Certifying the spin gap of a C₉H₇ radical with one triangle and one pentagon in the Hubbard model

The molecule is C₉H₇, with the SMILES [CH2]C=CC1=CC2=CC2=C1. Its nine carbons, numbered in that order, have one π orbital each, and the 10 bonds are 1–2–…–9, 4–9 and 6–8. The Hamiltonian is H = −t Σ hᵢⱼ + U Σ nᵢ↑nᵢ↓, where hᵢⱼ = Σσ (c†ᵢσ cⱼσ + h.c.) hops along a bond. Here t = 1 and U = 2, so energies are in units of t.

For nine π electrons in this finite lattice model, E(S) is the lowest energy with total spin S. Which spin lies lowest, and by how much?

Bounds are rounded outwards (lower ones down, upper ones up). Gaps and percentages come from the rounded numbers.

The Hückel levels are −2.483, −1.714, −1.070, −0.618, 0, 0.867, 1.373, 1.618 and 2.028, so nine free electrons leave an open shell, with one in the orbital at 0. That level is spanned by 2|1⟩ − 2|3⟩ + |5⟩ − |7⟩ + |9⟩. The odd ring on atoms 6, 7 and 8 puts the graph outside Lieb's theorem. The table has the first four of the five possible spins.

S | multiplets | free electrons | E(S) ≤ (numerical eigenvector)
1/2 | 8,820 | −11.77 | −7.945
3/2 | 5,760 | −10.29 | −6.855
5/2 | 1,215 | −7.84 | −5.236
7/2 | 80 | −4.51 | −2.903

The trial states suggest Δ = E(3/2) − E(1/2) ≈ 1.090, but a positive lower bound on Δ needs a lower bound on E(3/2) above −7.945. We minimize ⟨H⟩ over moments for which ⟨A†B⟩ is a positive semidefinite matrix, and verify the dual solution in interval arithmetic. The sector enters as ⟨A†Z⟩ = 0 for Z = Σnᵢ − 9 and the total Sᶻ − S and S⁺, which annihilate a multiplet's top state. Moments are averaged over the symmetry (5↔9, 6↔8). Rung 0 draws A and B from 1, cᵢσ, nᵢ, nᵢ↑nᵢ↓, cᵢ↑cᵢ↓ and the spins Sᵢ, and each later rung adds a family, all together with adjoints, spin-rotated images and i ↔ j.

rung | added | moments | seconds | E(1/2) ≥ | E(3/2) ≥ | Δ ≥ | Δ ≤
0 | – | 327 and 327 | 0.4 | −11.564 | −10.047 | −2.102 | 4.709
1 | nᵢ↓cᵢ↑ on the 9 atoms | 467 and 467 | 0.6 | −8.345 | −7.338 | 0.607 | 1.490
2 | Sᶻᵢcⱼ↑ + S⁻ᵢcⱼ↓ on the 10 bonds | 984 and 984 | 2.8 | −8.084 | −7.061 | 0.884 | 1.229
3 | Sᶻᵢcₖ↑ + S⁻ᵢcₖ↓ on the 11 pairs i, k two bonds apart | 1920 and 1920 | 15 | −8.024 | −7.015 | 0.930 | 1.169
4 | c†ⱼ↓cᵢ↑cᵢ↓ on the 10 bonds | 2956 and 2956 | 40 | −8.016 | −6.981 | 0.964 | 1.161
5 | c†ᵢσ cⱼσ′ and cᵢσ cⱼσ′ on the 10 bonds | 3513 and 3513 | 54 | −8.004 | −6.948 | 0.997 | 1.149

Rung 1 is the first to prove Δ > 0, and the last bracket is 14% as wide as the expected gap. For the other spins, rung 1 without the condition on S⁺ gives E(S) ≥ −5.600 for all S ≥ 5/2. So the ground state is a doublet, and these bounds put every other spin at least 0.997 higher. The differences of each rung's two lower bounds, 1.007, 1.023, 1.009, 1.035 and 1.056 from rung 1 on, are only estimates. At rung 3, a rotation-invariant mixture with only ⟨S²⟩ ≥ 15/4 has 908 moments and gives E(3/2) ≥ −8.000, a loss of 0.985. Keeping Sᶻ = 3/2 but dropping the condition on S⁺ gives −7.015, with no loss at these digits.

Some uncertified moments at rung 5, beside the symmetry-averaged trial states', are:

moment | S = 1/2, optimum | S = 1/2, trial | S = 3/2, optimum | S = 3/2, trial
⟨Sᶻ₁⟩ | 0.225 | 0.238 | 0.281 | 0.266
⟨Sᶻ₂⟩ | −0.057 | −0.068 | −0.009 | −0.050
⟨Sᶻ₃⟩ | 0.208 | 0.226 | 0.208 | 0.223
⟨Sᶻ₄⟩ | −0.027 | −0.033 | 0.030 | −0.002
⟨Sᶻ₅⟩ | 0.056 | 0.056 | 0.242 | 0.263
⟨Sᶻ₆⟩ | −0.014 | −0.019 | 0.090 | 0.090
⟨Sᶻ₇⟩ | 0.068 | 0.063 | 0.325 | 0.358
⟨h₁₂⟩ | 1.386 | 1.395 | 1.207 | 1.313
⟨h₂₃⟩ | 1.142 | 1.143 | 1.186 | 1.192
⟨h₃₄⟩ | 0.951 | 0.917 | 0.917 | 0.882
⟨h₄₅⟩ | 1.090 | 1.108 | 1.016 | 1.069
⟨h₅₆⟩ | 1.259 | 1.260 | 0.831 | 0.759
⟨h₆₇⟩ | 1.178 | 1.197 | 0.702 | 0.656
⟨h₆₈⟩ | 0.556 | 0.556 | 1.194 | 1.332
electrons per orbital at −1.070 | 1.912 | 1.919 | 1.815 | 1.910
electrons per orbital at −0.618 | 1.918 | 1.937 | 1.110 | 1.008
electrons per orbital at 0.000 | 1.002 | 1.000 | 1.007 | 1.005
electrons per orbital at 0.867 | 0.079 | 0.068 | 0.899 | 0.945
electrons per orbital at 1.373 | 0.070 | 0.066 | 0.137 | 0.129

For other values of U the first rungs give these lower bounds on Δ.

U | E(1/2) ≤ | E(3/2) ≤ | difference | rung 1 | rung 2 | rung 3
1 | −9.702 | −8.428 | 1.274 | 1.105 | 1.205 | 1.224
4 | −5.383 | −4.649 | 0.734 | −0.151 | 0.362 | 0.432
8 | −3.008 | −2.634 | 0.374 | −0.496 | 0.064 | 0.139
16 | −1.557 | −1.368 | 0.189 | −0.334 | 0.022 | 0.080